Two-electron density-matrix bounds for trans-azomethane (CH₃NNCH₃) with its C1–N1–N2–C2 dihedral at 120°, (10e, 9o)

The model geometry is C2h, with these bond lengths in Å: C1–N1, C2–N2 1.43; N1–N2 1.24; C1–H1, C1–H3, C2–H5, C2–H6 1.09; C1–H2, C2–H4 1.09. Angles: N2–N1–C1 115°, H2–C1–N1 113°, H1–C1–N1 108°. Dihedrals: H1–C1–N1–N2 122°, C2–N2–N1–C1 180°, N2–N1–C1–H2 0°. From there the two halves turn rigidly about N1–N2, until the dihedral C1–N1–N2–C2 is 120°. H is the Coulomb Hamiltonian of 10 electrons in the 9 natural orbitals of a ¹A CASSCF/6-31G solution, with 11 inner orbitals (6 a, 5 b) kept full. This finite model is defined by its integrals in double precision, and its lower bounds say nothing about the continuum.

Orbitals (C2 labels; main atomic weights):
1 (b): mixed; N 2s 54%, N 2p 36%
2 (a): σ(C1–H2, C2–H4); C 2p 47%, H2/H4 1s 41%
3 (b): σ(C1–H2, C2–H4); C 2p 46%, H2/H4 1s 42%
4 (a): σ(N1–N2); N 2p 89%
5 (a): π(N1–N2); N 2p 96%
6 (b): π*(N1–N2); N 2p 94%
7 (b): σ*(N1–N2); N 2p 66%, N 2s 28%
8 (a): σ*(C1–H2, C2–H4); H2/H4 1s 53%, C 2p 31%
9 (b): σ*(C1–H2, C2–H4); H2/H4 1s 52%, C 2p 29%

The determinant Φ with occupations |222220000⟩ lies at −187.8982 hartree. E is H's lowest singlet eigenvalue, in millihartree (mEh) from there, and −E will be called the correlation energy. How closely does each positivity condition bound E, and what does it forbid?

Energy bounds are rounded outwards (lower ones down, upper ones up). The gaps and percentages that follow come from the printed numbers, and are rounded down where marked ≥.

⟨H⟩ is linear in the one- and two-electron density matrices (the moments), so its minimum under conditions that every state obeys is a lower bound, here certified in interval arithmetic. The minimizing moments are called the optimum. With annihilators a, occupations n = a†a and their total N, ⟨B†B⟩ ≥ 0 for any linear combination B of monomials aa (D), a†a† (Q) or a†a (G). For aaa (T1) or a†aa (T2), the three-electron terms cancel in ⟨B†B + BB†⟩ ≥ 0. The moments are spin-invariant, and obey the sum rules ⟨X(N − 10)⟩ = ⟨XS_z⟩ = 0 for X = 1 or a†a. So the 10 electrons form 15 singlet and 30 triplet pairs, and the 8 holes 10 and 18. The 906 distinct moments fill blocks of these sizes.
operators | A | B
D, Q, spin 0 | 25 | 20
D, Q, spin 1 | 16 | 20
G, spin 0 | 41 | 40
G, spin 1 | 41 | 40
T1, spin 1/2 | 120 | 120
T1, spin 3/2 | 44 | 40
T2, spin 1/2 | 364 | 365
T2, spin 3/2 | 164 | 160

H couples Φ by V = 184 mEh to a function with occupations |222202000⟩ that lies Δ = 603 above it, so those two alone reach about Δ/2 − √(V² + Δ²/4) = −52. Full CI (2,676 ¹A functions) gives a state Ψ with the leading weights |222220000⟩ 0.913, |222202000⟩ 0.048, |222111100⟩ 0.011, |211220011⟩ 0.0072, |222020200⟩ 0.0041, |220220020⟩ 0.0020 and occupations 1.995, 1.982, 1.982, 1.976, 1.887, 0.117, 0.025, 0.018, 0.018. Ψ proves E ≤ −125.9711 and is numerically exact, so a lower bound's gap to that is its own slack. Among cheaper upper bounds, CISD (121 functions) gives −119.4, CISDT (539 functions) gives −119.5 and CISDTQ (1,395 functions) gives −125.866.

In the ladder, Pauli caps each spin orbital at one electron. An eigenvalue is the least value of a condition's mean square over B with coefficients of norm 1, and the last column has those below −10⁻⁵ of the next two conditions, at each optimum.
conditions | E ≥ | gap | gap over −E | seconds | eigenvalues
D | −5378 | 5252.0289 | 4169% | 0.3 | Q −3.6, G −13
D+Pauli | −3799 | 3673.0289 | 2916% | 0.3 | Q −1.0, G −7.7
DQ | −412 | 286.0289 | 227% | 0.4 | G −0.99, T1 −0.21
DG | −138.26 | 12.2889 | 9.8% | 0.6 | Q −0.044, T1 −0.041
DQG | −130.87 | 4.8989 | 3.9% | 0.6 | T1 −0.0047, T2 −0.0077
DQG+T1 | −127.952 | 1.9809 | 1.6% | 1.4 | T2 −0.0025
DQG+T2 | −126.1445 | 0.1734 | 0.14% | 11 | T1 −0.00002
DQG+T1+T2 | −126.1410 | 0.1699 | 0.13% | 15 | –

D alone lets orbital 4 [σ(N1–N2)] hold 4.44 electrons, and Pauli closes 30% of the D gap.

The D+Pauli optimum violates Q, for example on orbitals 2, 3 [σ(C1–H2, C2–H4)]. For B = a†₂↑a†₃↑, B†B = (1−n₂↑)(1−n₃↑) = 1 − n₂↑ − n₃↑ + n₂↑n₃↑ has the rounded mean 0.000 in Ψ, but −0.991 in that optimum. In all, Q closes 92% of the D+Pauli gap. Imposing this inequality alone gives E ≥ −3557, or 7.1% of the gain from Q. All of Q on these 2 orbitals gives E ≥ −2873, or 27% of that gain.

The DQ optimum violates G, for example on orbitals 3 [σ(C1–H2, C2–H4)], 5 [π(N1–N2)], 6 [π*(N1–N2)] and 8 [σ*(C1–H2, C2–H4)]. Take B₁ = a†₆↑a₅↑, B₂ = a†₅↓a₆↓ and B₃ = a†₃↑a₈↑.
rounded mean of | Ψ | DQ
B₁†B₁ = n₅↑(1−n₆↑) = n₅↑ − n₅↑n₆↑ | 0.941 | 0.875
B₂†B₂ = (1−n₅↓)n₆↓ = n₆↓ − n₅↓n₆↓ | 0.056 | 0.106
B₃†B₃ = (1−n₃↑)n₈↑ = n₈↑ − n₃↑n₈↑ | 0.005 | 0.040
B₁†B₂ = a†₅↑a₆↑a†₅↓a₆↓ = a†₅↑a†₅↓a₆↓a₆↑ | −0.216 | −0.337
B₁†B₃ = a†₅↑a₆↑a†₃↑a₈↑ = −a†₃↑a†₅↑a₈↑a₆↑ | −0.007 | −0.201
B₂†B₃ = a†₆↓a₅↓a†₃↑a₈↑ = −a†₃↑a†₆↓a₈↑a₅↓ | 0.003 | −0.017
For B = B₁ + 2B₂ + 2B₃, the last column gives ⟨B†B⟩ = 0.875 + 4×0.106 + 4×0.040 − 4×0.337 − 4×0.201 − 8×0.017 = −0.829, against 0.317 in Ψ. In all, G closes 98% of the DQ gap. Imposing this 3×3 block alone gives E ≥ −404, or 2.8% of the gain from G. All of G on these 4 orbitals gives E ≥ −397, or 5.3% of that gain.

The DG optimum violates Q, for example on orbitals 1 [mixed], 5 [π(N1–N2)] and 6 [π*(N1–N2)]. Take B₁ = a†₆↑a†₆↓, B₂ = a†₅↑a†₅↓ and B₃ = a†₁↑a†₁↓.
rounded mean of | Ψ | DG
B₁†B₁ = (1−n₆↑)(1−n₆↓) = 1 − n₆↑ − n₆↓ + n₆↑n₆↓ | 0.935 | 0.928
B₂†B₂ = (1−n₅↑)(1−n₅↓) = 1 − n₅↑ − n₅↓ + n₅↑n₅↓ | 0.050 | 0.059
B₃†B₃ = (1−n₁↑)(1−n₁↓) = 1 − n₁↑ − n₁↓ + n₁↑n₁↓ | 0.002 | 0.005
B₁†B₂ = a₆↓a₆↑a†₅↑a†₅↓ = a†₅↑a†₅↓a₆↓a₆↑ | −0.216 | −0.226
B₁†B₃ = a₆↓a₆↑a†₁↑a†₁↓ = a†₁↑a†₁↓a₆↓a₆↑ | −0.042 | −0.093
B₂†B₃ = a₅↓a₅↑a†₁↑a†₁↓ = a†₁↑a†₁↓a₅↓a₅↑ | 0.010 | −0.006
For B = B₁ + 3B₂ + 3B₃, the last column gives ⟨B†B⟩ = 0.928 + 9×0.059 + 9×0.005 − 6×0.226 − 6×0.093 − 18×0.006 = −0.518, against 0.035 in Ψ. In all, Q closes 60% of the DG gap. Imposing this 3×3 block alone gives E ≥ −134.75, or 47% of the gain from Q. All of Q on these 3 orbitals gives E ≥ −134.71, or 48% of that gain.

The DQG optimum violates T1, for example on orbitals 2, 3 [σ(C1–H2, C2–H4)], 4 [σ(N1–N2)] and 8, 9 [σ*(C1–H2, C2–H4)]. Take B₁ = a₉↑a₄↑a₃↑ and B₂ = a₈↑a₄↑a₂↑ (braces are anticommutators).
rounded mean of | Ψ | DQG
{B₁†, B₁} = n₃↑n₄↑n₉↑ + (1−n₃↑)(1−n₄↑)(1−n₉↑) = 1 − n₃↑ − n₄↑ − n₉↑ + n₃↑n₄↑ + n₃↑n₉↑ + n₄↑n₉↑ | 0.0041 | 0.0031
{B₂†, B₂} = n₂↑n₄↑n₈↑ + (1−n₂↑)(1−n₄↑)(1−n₈↑) | 0.0046 | −0.0001
{B₁†, B₂} = [n₄↑ + (1−n₄↑)]a†₃↑a†₉↑a₈↑a₂↑ = a†₃↑a†₉↑a₈↑a₂↑ | 0.0043 | 0.0026
The last column's −0.0001 for B₂ is already impossible, and the cross term makes it worse. For B = B₁ − B₂, ⟨B†B + BB†⟩ = 0.0031 − 0.0001 − 2×0.0026 = −0.0022, against 0.0001 in Ψ. In all, T1 closes 60% of the DQG gap. Imposing this 2×2 block alone gives E ≥ −130.72, or 5.1% of the gain from T1. All of T1 on these 5 orbitals gives E ≥ −130.53, or 12% of that gain.

The DQG optimum violates T2, for example on orbitals 4 [σ(N1–N2)], 5 [π(N1–N2)] and 6 [π*(N1–N2)]. Take B₁ = a†₄↓a₆↓a₅↑ and B₂ = a†₄↑a₆↑a₅↑.
rounded mean of | Ψ | DQG
{B₁†, B₁} = (1−n₄↓)n₅↑n₆↓ + n₄↓(1−n₅↑)(1−n₆↓) = n₄↓ − n₄↓n₅↑ − n₄↓n₆↓ + n₅↑n₆↓ | 0.0039 | 0.0019
{B₂†, B₂} = (1−n₄↑)n₅↑n₆↑ + n₄↑(1−n₅↑)(1−n₆↑) | 0.0014 | 0.0011
{B₁†, B₂} = −[n₅↑ + (1−n₅↑)]a†₄↑a†₆↓a₆↑a₄↓ = −a†₄↑a†₆↓a₆↑a₄↓ | −0.0018 | −0.0030
In the last column the cross term's size exceeds the Cauchy–Schwarz limit √(0.0019×0.0011) = 0.0014. For B = B₁ + B₂, ⟨B†B + BB†⟩ = 0.0019 + 0.0011 − 2×0.0030 = −0.0030, against 0.0017 in Ψ. In all, T2 closes 96% of the DQG gap. Imposing this 2×2 block alone gives E ≥ −130.82, or 1.1% of the gain from T2. All of T2 on these 3 orbitals gives E ≥ −130.80, or 1.5% of that gain.

The DQG+T1 optimum violates T2, for example on orbitals 1 [mixed], 4 [σ(N1–N2)], 7 [σ*(N1–N2)] and 8 [σ*(C1–H2, C2–H4)]. Take B₁ = a†₈↓a₇↓a₁↑ and B₂ = a†₁↓a₄↓a₁↑.
rounded mean of | Ψ | DQG+T1
{B₁†, B₁} = n₁↑n₇↓(1−n₈↓) + (1−n₁↑)(1−n₇↓)n₈↓ = n₈↓ + n₁↑n₇↓ − n₁↑n₈↓ − n₇↓n₈↓ | 0.01196 | 0.01199
{B₂†, B₂} = n₁↑(1−n₁↓)n₄↓ + (1−n₁↑)n₁↓(1−n₄↓) | 0.00012 | −0.00004
{B₁†, B₂} = [n₁↑ + (1−n₁↑)]a†₁↓a†₇↓a₈↓a₄↓ = a†₁↓a†₇↓a₈↓a₄↓ | 0.00063 | 0.00115
The last column's −0.00004 for B₂ is already impossible, and the cross term makes it worse. For B = B₁ − 6B₂, ⟨B†B + BB†⟩ = 0.01199 − 36×0.00004 − 12×0.00115 = −0.00325, against 0.00872 in Ψ. In all, T2 closes 91% of the DQG+T1 gap. Imposing this 2×2 block alone gives E ≥ −127.937, or 0.8% of the gain from T2. All of T2 on these 4 orbitals gives E ≥ −127.898, or 3.0% of that gain.

The optima's moments, here and above, are uncertified. In this selection, n with no arrow counts both spins, and S is an orbital's spin.
rounded mean of | Ψ | DQG+T1+T2 | DQG+T1 | DQG | DQ
n₁ | 1.995 | 1.995 | 1.995 | 1.994 | 1.959
n₂ | 1.982 | 1.982 | 1.982 | 1.982 | 1.914
n₃ | 1.982 | 1.982 | 1.981 | 1.981 | 1.918
n₄ | 1.976 | 1.976 | 1.974 | 1.973 | 1.792
n₅ | 1.887 | 1.887 | 1.885 | 1.879 | 1.789
n₆ | 0.117 | 0.117 | 0.120 | 0.129 | 0.250
n₇ | 0.025 | 0.025 | 0.026 | 0.026 | 0.210
n₈ | 0.018 | 0.018 | 0.018 | 0.018 | 0.082
n₉ | 0.018 | 0.018 | 0.018 | 0.018 | 0.086
a†₆↑a†₆↓a₅↓a₅↑ | −0.216 | −0.216 | −0.218 | −0.225 | −0.337
a†₇↑a†₇↓a₄↓a₄↑ | −0.068 | −0.069 | −0.070 | −0.074 | −0.173
a†₈↑a†₈↓a₃↓a₃↑ | −0.047 | −0.047 | −0.046 | −0.046 | −0.086
S₅·S₆ | −0.008 | −0.008 | −0.008 | −0.007 | 0.000
S₄·S₇ | −0.007 | −0.007 | −0.008 | −0.008 | −0.001

So −126.1410 ≤ E ≤ −125.9711. CISD provably holds at least 119.4/130.87 ≥ 91.2% of the correlation energy by DQG, and 119.4/126.1410 ≥ 94.6% by DQG+T1+T2.